A strict-correlation bound on the ground state of three electrons hopping on 11 sites of a square lattice

A finite lattice model has three spin-polarized electrons, at most one per site. The sites are A (1,0), B (2,0), C (0,1), D (1,1), E (2,1), F (3,1), G (0,2), H (1,2), J (2,2), K (3,2), L (1,3):

    A B
  C D E F
  G H J K
    L

The Coulomb pair energy 36/r is rounded to w = 36, 25, 18, 16, 13, 12, 11 at squared distances r² = 1, 2, 4, 5, 8, 9, 10. A trap 2r² around D gives the rounded site energies v = A 2, B 4, C 2, D 0, E 2, F 8, G 4, H 2, J 4, K 10, L 8. With n_i counting the particles on site i, the Hamiltonian is Ĥ = T + Σ v_i n_i + W, where W is the total repulsion and T hops with amplitude −t = −5 along the bonds AB, AD, BE, CD, CG, DE, DH, EF, EJ, FK, GH, HJ, HL, JK. E₀ is its lowest eigenvalue.

Bounds are rounded outwards (lower ones down, upper ones up). Gaps come from the printed numbers.

The pair energies are
   B  C  D  E  F  G  H  J  K  L
A 36 25 36 25 16 16 18 16 13 12
B    16 25 36 25 13 16 18 16 11
C       36 18 12 36 25 16 11 16
D          36 18 25 36 25 16 18
E             36 16 25 36 25 16
F                11 16 25 36 13
G                   36 18 12 25
H                      36 18 36
J                         36 25
K                            16

Upper bounds. Without hopping, a best configuration (list of occupied sites) is AFG, with repulsion 16 + 16 + 11 = 43 and site energy 14, so E₀ ≤ 57. A trial vector from diagonalizing 165 states gives E₀ ≤ 37.51, with ⟨n⟩ = A 0.54, B 0.35, C 0.23, D 0.10, E 0.10, F 0.26, G 0.54, H 0.17, J 0.20, K 0.46, L 0.05. Gaps are relative to the 19.49 that hopping gains.

Lower bounds. For any potential u, Ĥ = (T + Σ (v_i + u_i) n_i) + (W − Σ u_i n_i). The first part describes free fermions, and is at least the sum of its lowest filled levels, which are rounded down here. The second is classical, and is at least its minimum over the 165 configurations.
1. Take u = 0. The filled levels sum to −12.19 − 4.91 − 3.50 = −20.60. The classical minimum is 41, at AFL (tied with AGK, AKL, BGK and CFL). So E₀ ≥ 20.40 (gap 88%).
2. Take u = −v, which leaves bare hopping. The filled levels sum to −14.48 − 8.67 − 7.26 = −30.41. The classical minimum is 43 + 14 = 57, at AFG (tied with AGK and BCL). So E₀ ≥ 26.59 (gap 56%).
3. Take the mean field of the trial occupations, Σ_{j≠i} w_ij ⟨n_j⟩, rounded and shifted: u = (5, 12, 15, 33, 31, 11, 0, 23, 20, 1, 8). The filled levels sum to 0.89 + 3.73 + 6.80 = 11.42. The classical minimum is 50 − 54 = −4, at CEL. So E₀ ≥ 7.42 (gap 154%).
4. Maximize over u, which is Kohn–Sham theory with the strictly correlated functional, and round: u = (8, 8, 6, 20, 18, 3, 5, 13, 10, 2, 0). The filled levels sum to −0.65 + 3.03 + 4.63 = 7.01. The classical minimum is 57 − 31 = 26, at AEG (tied with 11 others). So E₀ ≥ 33.01 (gap 23%).

Before u is rounded, mixtures of the free ground states and of the classical minima share one density, A 0.45, B 0.31, C 0.37, D 0.14, E 0.15, F 0.27, G 0.36, H 0.23, J 0.23, K 0.30, L 0.19 (uncertified). The determinant of the filled levels is itself a trial state, with energy at most 40.5. The gap of 4.50 has two sources: the trial vector lies 1.53 above step 4's sum of levels and 2.97 above its classical minimum. Eight of the vector's likeliest configurations are
configuration | repulsion W | Σu | W − Σu above its minimum | probability
AGK | 16 + 13 + 12 = 41 | 15 | 0 | 0.126
AFG | 16 + 16 + 11 = 43 | 16 | 1 | 0.088
BGK | 13 + 16 + 12 = 41 | 15 | 0 | 0.083
AGJ | 16 + 16 + 18 = 50 | 23 | 1 | 0.059
BCK | 16 + 16 + 11 = 43 | 16 | 1 | 0.052
AHK | 18 + 13 + 18 = 49 | 23 | 0 | 0.045
BGJ | 13 + 18 + 18 = 49 | 23 | 0 | 0.043
ACK | 25 + 13 + 11 = 49 | 16 | 7 | 0.041

Changing the hopping, with u optimized anew and each gap relative to that hopping's gain:
t | E₀ ≥, with u = 0 | E₀ ≥, best u | E₀ ≤ | gap
1 | 42.1 | 53.76 | 55.07 | 68%
2 | 37.2 | 49.20 | 51.61 | 45%
5 | 20.4 | 33.01 | 37.51 | 23%
8 | 2.7 | 15.79 | 21.29 | 15%
20 | −69.6 | −55.47 | −48.70 | 6.4%
80 | −434.0 | −418.87 | −411.36 | 1.6%